Bose–Bose mixture on the two-leg ladder at filling 1/4 + 1/4

Each site of the infinite two-leg ladder holds any number of bosons a and b, with n = n_a + n_b. A site has 2 leg bonds and 1 rung bond.
H = −Σ_leg K_ij − 2 Σ_rung K_ij + Σ u_i, with K_ij = a_i†a_j + b_i†b_j + h.c. and u = 2n_a(n_a − 1) + 2n_b(n_b − 1) + 3n_a n_b.
Bound e, the lowest energy per site at mean density ⟨n_a⟩ = 1/4 and ⟨n_b⟩ = 1/4.

Bounds and percentage ranges are rounded outwards (lower ends down, upper ends up). Gaps and other percentages come from the printed numbers.

Anderson's bound writes H as a sum of overlapping cluster Hamiltonians h, each at least its lowest level. A chemical potential handles the density: replacing u by v = u + 3n shifts e by 1.5. Each h conserves N = Σ n, so small N can be diagonalized (levels at or near the minimum are rounded down, to certified floors). For the tail of large N, h is bounded by a sum of one-site floors, since ±K_ij ≤ n_i + n_j, and minimizing over the composition gives u ≥ (7/4)n² − 2n. Of the coefficients of n_a and n_b, the lower is used for n.
A leg bond has h = −K₁₂ + ¼(v₁ + v₂). On |a, b⟩, |ab, 0⟩ (symmetrized) it is [3/2, −2; −2, 9/4]. For N = 0…2 the lowest levels, with their (N_a, N_b), are 0, −0.2501 (1, 0), −0.16 (1, 1). For whole n the floor is 0.4375n² − 0.75n ≥ 0.6n − 0.95 on each end, so h ≥ 0.6N − 1.9, which is at least −0.1 from N = 3 on.
A rung bond has 2 times the h of a leg bond.
So e ≥ −1.5 − 0.2501 + 1/2 × (−0.5002) ≥ −2.001.

For the star of bonds around a site, let h be 0.6u + 1.6n at the centre, plus the mean of 0.19u + 0.86n_a + 0.88n_b − K over its 2 leg neighbours, plus 0.21u + 0.85n_a + 0.86n_b − K for its rung neighbour. For N = 0…6 the lowest levels, with their (N_a, N_b), are 0, −0.183 (1, 0), −0.1855 (1, 1), −0.032 (2, 1), 0.244 (2, 2), 0.659 (3, 2), 1.195 (3, 3). For whole n the floor is 1.05n² − 1.6n ≥ 0.6n − 1.15 on the centre, 0.16625n² − 0.26n ≥ 0.6n − 1.08375 on each of 2 tips and 0.3675n² − 0.57n ≥ 0.6n − 0.87 on one tip, so h ≥ 0.6N − 4.1875, which is at least 0.0125 from N = 7 on. The stars add up to H with u replaced by u + 3.31n_a + 3.34n_b, so e ≥ −1.6625 − 0.1855 ≥ −1.848.

Trial states bound e from above. The best Gutzwiller product of one-site states that was found has probabilities P(0), P(1), … ≈ 0.565, 0.374, 0.058, 0.003, <0.001, … with |⟨a⟩| = 0.49 and |⟨b⟩| = 0.49. From its unrounded amplitudes, on-site energy 0.2372 and hopping −1.9189 give e ≤ −1.681. Products of clusters of 2 sites, holding all the rung bonds, give −1.700. Matrix-product states of bond dimension 2, 4 and 8 give −1.728, −1.736 and −1.738.

In the table, a cluster's bonds first have equal weights within a class, each with its share of its ends. Then each u, n_a, n_b and bond gets its own weight. The chemical potential is optimized for every entry. Sectors up to the listed N (lower for a row's smaller clusters) are certified one by one, on symmetric states, which hold the lowest level by Perron–Frobenius. A double star is a bond and every bond that touches it. 'With all neighbours' adds every adjacent site, and all bonds among them. An asterisk means that the tail's floor is reached, so a higher N could do better. Gaps from the reweighted bounds to −1.738 are relative to T = 1.92, the size of the hopping energy in the matrix-product state.
clusters | sites | N ≤ | states in the largest sector | e ≥ (equal) | e ≥ (reweighted) | gap | seconds
bonds | 2, 2 | 18 | 50 | −2.001 | −2.001 | 14% | 1
pairs of adjacent bonds of one class + rung bonds | 3, 2 | 5 | 32 | −1.932 | −1.884 | 7.6% | 0.2
stars | 4 | 6 | 218 | −1.849 | −1.848 | 5.7% | 0.4
4-rings | 4 | 6 | 100 | −1.851 | −1.851 | 5.9% | 0.2
double stars | 6, 6 | 9 | 15876 | −1.823* | −1.796* | 3.0% | 11
two 4-rings on one bond | 6 | 11 | 29256 | −1.796 | −1.792 | 2.8% | 21
bonds with all neighbours | 6, 6 | 9 | 15876 | −1.797 | −1.792* | 2.8% | 15

Once averaged over the lattice's symmetries, a state has the same ⟨n⟩, ⟨u⟩ and ⟨K⟩ throughout each class, and reweighting exploits that. The optimum of the equally weighted two 4-rings on one bond has these uncertified averages:
part | averages | its best share of the class's u or K
α: 4 sites of degree 2 | ⟨n⟩ = 0.50, ⟨u⟩ = 0.141 | 0.35
β: 2 sites of degree 3 | ⟨n⟩ = 0.51, ⟨u⟩ = 0.169 | 0.65
4 leg bonds α–β | ⟨K⟩ = 0.97 | 1.00
2 rung bonds α–α | ⟨K⟩ = 0.98 | 0.27
1 rung bond β–β | ⟨K⟩ = 0.99 | 0.73
After reweighting, ⟨u⟩ = 0.157 on sites, ⟨K⟩ = 0.97 on leg bonds and ⟨K⟩ = 0.98 on rung bonds. Leaving the weights of n, of u or of the bonds unoptimized gives −1.795, −1.796 or −1.795. With all weights free, also making equivalent sites agree on every P(n) up to n = 4 adds nothing visible. At the reweighted optimum (−1.792) the 6-site cluster has N = 3, and P(n) ≈ 0.547, 0.407, 0.045, 0.001, <0.001, … on a site of degree 3, against 0.552, 0.398, 0.049, 0.001, <0.001, … in the matrix-product state. Thus −1.792 ≤ e ≤ −1.738, and the Gutzwiller bound is too high by 2.9% to 5.8% of T.

With the hopping scaled by s, using reweighted stars:
s | e ≥ | Gutzwiller e ≤
1/4 | −0.408 | −0.323
1/2 | −0.874 | −0.746
3/4 | −1.358 | −1.206
5/4 | −2.342 | −2.164
3/2 | −2.838 | −2.651
2 | −3.832 | −3.634
As e is concave in s, the true hopping energy at s = 1 is at least (−3.832 + 1.738)/1 = −2.094 and at most (−1.738 + 0.408)/0.75 < −1.773.